Is there a complete gap above band 1 of an oblique lattice with plane group p2?

An atom in the infinite continuum has H = −∇² + V with

V = −0.8 cos x − 0.4 cos(x + y).

The coordinates are the phases bᵢ·r of the cell's reciprocal basis, so ∇² = ∂x² + 0.5∂x∂y + 1.5∂y², with energies in units of ħ²b₁²/2m. Reciprocal vectors G = (h, j) have integer entries, and |G|² = h² + 0.5hj + 1.5j². Bound Δ = min E₂(k) − max E₁(k), over the whole Brillouin zone of the primitive cell. Γ is the point k = 0.

Bounds are rounded outwards (lower ones down, upper ones up), and squared distances are rounded up. Percentages and bounds on Δ come from the printed numbers, unless marked “before rounding” or “by slope”.

Term by term, V ≥ v = −(0.8×1 + 0.4×1) = −1.2. Treated as separate oscillators (uncertified), the wells give Δ ≈ 0.73.

well at (in units of π) | per primitive cell | V | curvatures κ | quanta √(2κ) | lowest level
(0, 0) | 1 | −1.20 | 0.265, 1.73 | 0.728, 1.86 | 0.09

Symmetry and time reversal leave 1/2 of the zone, a polygon with corners (3/23, −12/23), (−3/23, 12/23), (14/23, −10/23), (9/23, 10/23) and (9/23, −13/23), where |k|² ≤ 12/23. Plane waves up to a cutoff give upper bounds. On the rest H(k) ≥ d(G) = (|G| − |k|max)² − 1.2. If every d exceeds 0.9, subtracting Σ V|G⟩⟨G|V/(d − 0.9) over them (Schur) gives a lower matrix, whose levels below 0.9 are lower bounds at every k. Where a coarse search puts the edges, the two matrices give:

G² up to | waves | least d | E₁ at (1/2, −1/2) | E₂ at (0, 1/2)
4.5 | 13 | (√6 − 0.722)² − 1.2 ≈ 1.8 | [−0.007, 0.024] | [0.154, 0.167]
9 | 27 | (√12 − 0.722)² − 1.2 ≈ 6.3 | [0.01580, 0.01607] | [0.16159, 0.16177]
18 | 51 | (√19.5 − 0.722)² − 1.2 ≈ 12.4 | [0.015940, 0.015943] | [0.161658, 0.161662]

With 51 waves, the symmetry points and corners show that Δ ≤ 0.162 − 0.015 = 0.147:

k | levels for V = 0 | E₁ | E₂
Γ | 0, 1 (×2) | [−0.292, −0.291] | [0.841, 0.842]
(1/2, 0) | 1/4 (×2) | [−0.248, −0.247] | [0.511, 0.512]
(0, 1/2) | 3/8 (×2) | [−0.013, −0.012] | [0.161, 0.162]
(1/2, −1/2) | 1/2 (×2) | [0.015, 0.016] | [0.194, 0.195]
(3/23, −12/23) | 9/23 (×2) | [−0.011, −0.010] | [0.170, 0.171]
(14/23, −10/23) | 12/23 (×3) | [−0.014, −0.013] | [0.227, 0.228]

In between, use that H(k) − |k|² is affine in k. Cut the domain into six cells and freeze the lowest state of each centre. Its energy is at least E₁ and convex in k, so the corners prove E₁ ≤ 0.123:

corners | top Ritz value there
(0, 0), (−3/23, 12/23), (9/23, 10/23) | −0.252, 0.092, 0.115
(3/23, −12/23), (0, 0), (6/23, −1/23) | 0.094, −0.284, −0.246
(3/23, −12/23), (14/23, −10/23), (6/23, −1/23) | 0.123, 0.077, −0.250
(3/23, −12/23), (14/23, −10/23), (9/23, −13/23) | 0.059, 0.097, 0.018
(6/23, −1/23), (0, 0), (9/23, 10/23) | −0.266, −0.241, 0.090
(6/23, −1/23), (14/23, −10/23), (9/23, 10/23) | −0.233, 0.034, 0.035

For E₂, cut the domain afresh, and in each cell add to the lower matrix a large multiple of the projector on the centre's lowest state. That has rank one, so the least eigenvalue μ is still at most E₂. For any point c, μ − |k − c|² is concave in k, so its least value at the corners bounds the whole cell. With rounded entries this gives E₂ ≥ −0.077:

corners | μ there | c | squared distance to c | least difference
(0, 0), (−3/23, 12/23), (9/23, 10/23) | 0.837, 0.084, 0.220 | (−0.01, 0.5) | 0.373, 0.014, 0.155 | 0.065
(3/23, −12/23), (0, 0), (6/23, −1/23) | 0.077, 0.835, 0.618 | (3/23, −12/23) | 0, 0.392, 0.392 | 0.077
(3/23, −12/23), (14/23, −10/23), (6/23, −1/23) | 0.096, 0.204, 0.628 | (0.27, −0.5) | 0.022, 0.133, 0.311 | 0.071
(3/23, −12/23), (14/23, −10/23), (9/23, −13/23) | 0.168, 0.207, 0.196 | (0.33, −0.48) | 0.047, 0.088, 0.013 | 0.119
(6/23, −1/23), (0, 0), (9/23, 10/23) | 0.630, 0.811, 0.209 | (9/23, 10/23) | 0.392, 0.522, 0 | 0.209
(6/23, −1/23), (14/23, −10/23), (9/23, 10/23) | 0.600, 0.195, 0.201 | (0.5, 0) | 0.066, 0.272, 0.272 | −0.077

Conversely, E₁ ≥ 0.0159408 at (1/2, −1/2) and E₂ ≤ 0.1616611 at (0, 1/2), so Δ ≤ 0.1457203. The slack is the distance to that, as a share of its size. Now bisect the worst cell repeatedly, each half keeping its parent's bound if that is better. Here the corner values and distances aren't rounded. For comparison, the last column uses only that √(E + 1.2) has slope at most 1 in k, with at least as many cells.

cells | max E₁ ≤ | min E₂ ≥ | Δ ≥ | slack | time | Δ ≥, by slope
3 + 3 | 0.191 | −0.322 | −0.513 | 452% | 16 ms | −2.885
6 + 6 | 0.123 | −0.074 | −0.197 | 235% | 45 ms | −1.718
24 + 24 | 0.044 | 0.132 | 0.088 | 40% | 0.2 s | −0.613
100 + 100 | 0.01602 | 0.16136 | 0.14534 | 0.26% | 0.9 s | −0.079
400 + 400 | 0.0159424 | 0.1616583 | 0.1457159 | 0.0030% | 3.6 s | 0.084

So 0.1457159 ≤ Δ ≤ 0.1457203, and the gap is complete. Before rounding, the cutoff's uncertainty in the two levels behind the upper bound makes up nearly all of this interval. Discarding the cells whose bounds rule them out puts the maximum within 0.008 of (1/2, −1/2) and the minimum within 0.028 of (0, 1/2), up to symmetry, so the gap is indirect. The oscillator estimate is about 5.0 times the gap.

The same proof at other depths gives:

V scaled by | max E₁ | min E₂ | Δ
0.25 | [0.450, 0.451] | [0.342, 0.343] | [−0.109, −0.107]
0.5 | [0.330, 0.331] | [0.314, 0.315] | [−0.017, −0.015]
0.75 | [0.180, 0.181] | [0.247, 0.248] | [0.066, 0.068]
1 | [0.0159408, 0.0159424] | [0.1616583, 0.1616611] | [0.1457159, 0.1457203]

The gap opens between 0.5 and 0.75 times this depth.